Bosons with three-body repulsion on the two-sublattice honeycomb lattice at filling 1/2

Each site of the infinite two-sublattice honeycomb lattice (every bond joins an A to a B) holds any number of bosons, n = b†b. An A site (1/2 of all) has 3 neighbours, and a B site has 3 neighbours.
H = −Σ_⟨ij⟩ K_ij + Σ u_i, with K_ij = b_i†b_j + h.c. and u = −½n(n − 1) + (4/3)n(n − 1)(n − 2), to which B sites add (3/2)n.
Bound e, the lowest energy per site at mean density ⟨n⟩ = 1/2.

Bounds and percentage ranges are rounded outwards (lower ends down, upper ends up), and the tail's coefficients down. Gaps and other percentages come from the printed numbers.

Anderson's bound writes H as a sum of overlapping cluster Hamiltonians h, each at least its lowest level. A chemical potential handles the density: replacing u by v = u + 2.62n shifts e by 1.31. Each h conserves N = Σ n, so small N can be diagonalized (levels at or near the minimum are rounded down, to certified floors). For the tail of large N, h is bounded by a sum of one-site floors, since ±K_ij ≤ n_i + n_j.
A bond, from A to B, has h = −K₁₂ + (1/3)v₁ + (1/3)v₂. On |0, 2⟩, |1, 1⟩, |2, 0⟩ it is [181/75, −√2, 0; −√2, 337/150, −√2; 0, −√2, 106/75]. For N = 0…4 the lowest levels are 0, 0.093, 0.001, 0.349, 1.198. For whole n the floor is (4/9)n³ − 1.5n² + (209/225)n ≥ 2n − 707/150 on A and (4/9)n³ − 1.5n² + (643/450)n ≥ 2n − 269/75 on B, so h ≥ 2N − 8.3, which is at least 1.7 from N = 5 on. So e ≥ −1.31 + 3/2 × 0 ≥ −1.310.

For the star of bonds around a B site, let h be u + 2.47n at the centre, plus the mean of u + 2.47n − 3K over its 3 neighbours. For N = 0…5 the lowest levels are 0, 0.057, −0.0062, −0.005, 0.078, 0.316, and none is below 0.775 from there to N = 8. For whole n the floor is (4/3)n³ − 4.5n² + 4.1366n ≥ 2n − 3.0602 on the centre and (4/9)n³ − 1.5n² + (791/900)n ≥ 2n − 4.8634 on each of 3 tips, so h ≥ 2N − 17.6504, which is at least 0.3496 from N = 9 on. The stars add up to H with u replaced by u + 2.47n, so e ≥ −1.235 + 1/2 × (−0.0062) ≥ −1.239.

Trial states bound e from above. The best Gutzwiller product of one-site states that was found has probabilities P(0), P(1), … ≈ 0.521, 0.347, 0.125, 0.007, <0.001, … with |⟨b⟩| = 0.77 on A, and 0.680, 0.262, 0.055, 0.003, <0.001, … with |⟨b⟩| = 0.61 on B. From its unrounded amplitudes, on-site energy 0.2233 and hopping −1.4262 give e ≤ −1.202. Products of clusters of 2 sites, holding 1/3 of the bonds, give −1.204. Those of 4 sites, holding 1/2 of the bonds, give −1.206.

In the table, a cluster's bonds first have equal weights within a class, each with its share of its ends. Then each u, n and bond gets its own weight. The chemical potential is optimized for every entry. Sectors up to the listed N are certified one by one, on symmetric states, which hold the lowest level by Perron–Frobenius. A double star is a bond and every bond that touches it. Gaps from the reweighted bounds to −1.206 are relative to T = 1.43, the size of the hopping energy in the cluster product.
clusters | sites | N ≤ | states in the largest sector | e ≥ (equal) | e ≥ (reweighted) | gap | seconds
bonds | 2 | 24 | 25 | −1.310 | −1.310 | 7.3% | 0.06
stars | 4, 4 | 10 | 67 | −1.248 | −1.239 | 2.3% | 0.2
double stars | 6 | 15 | 5016 | −1.233 | −1.233 | 1.9% | 0.8
hexagons | 6 | 15 | 2706 | −1.232 | −1.232 | 1.8% | 0.3

At the optimum the 6-site cluster has N = 3. Thus −1.232 ≤ e ≤ −1.206, and the Gutzwiller bound is too high by 0.27% to 2.1% of T.

With the hopping scaled by s, using reweighted hexagons:
s | e ≥ | Gutzwiller e ≤ | its largest |⟨b⟩|
1/4 | −0.314 | −0.268 | 0.71
1/2 | −0.549 | −0.520 | 0.81
3/4 | −0.877 | −0.851 | 0.79
5/4 | −1.595 | −1.562 | 0.76
3/2 | −1.962 | −1.926 | 0.75
2 | −2.703 | −2.661 | 0.74
As e is concave in s, the true hopping energy at s = 1 is at least (−2.703 + 1.206)/1 = −1.497 and at most (−1.206 + 0.877)/0.25 = −1.316.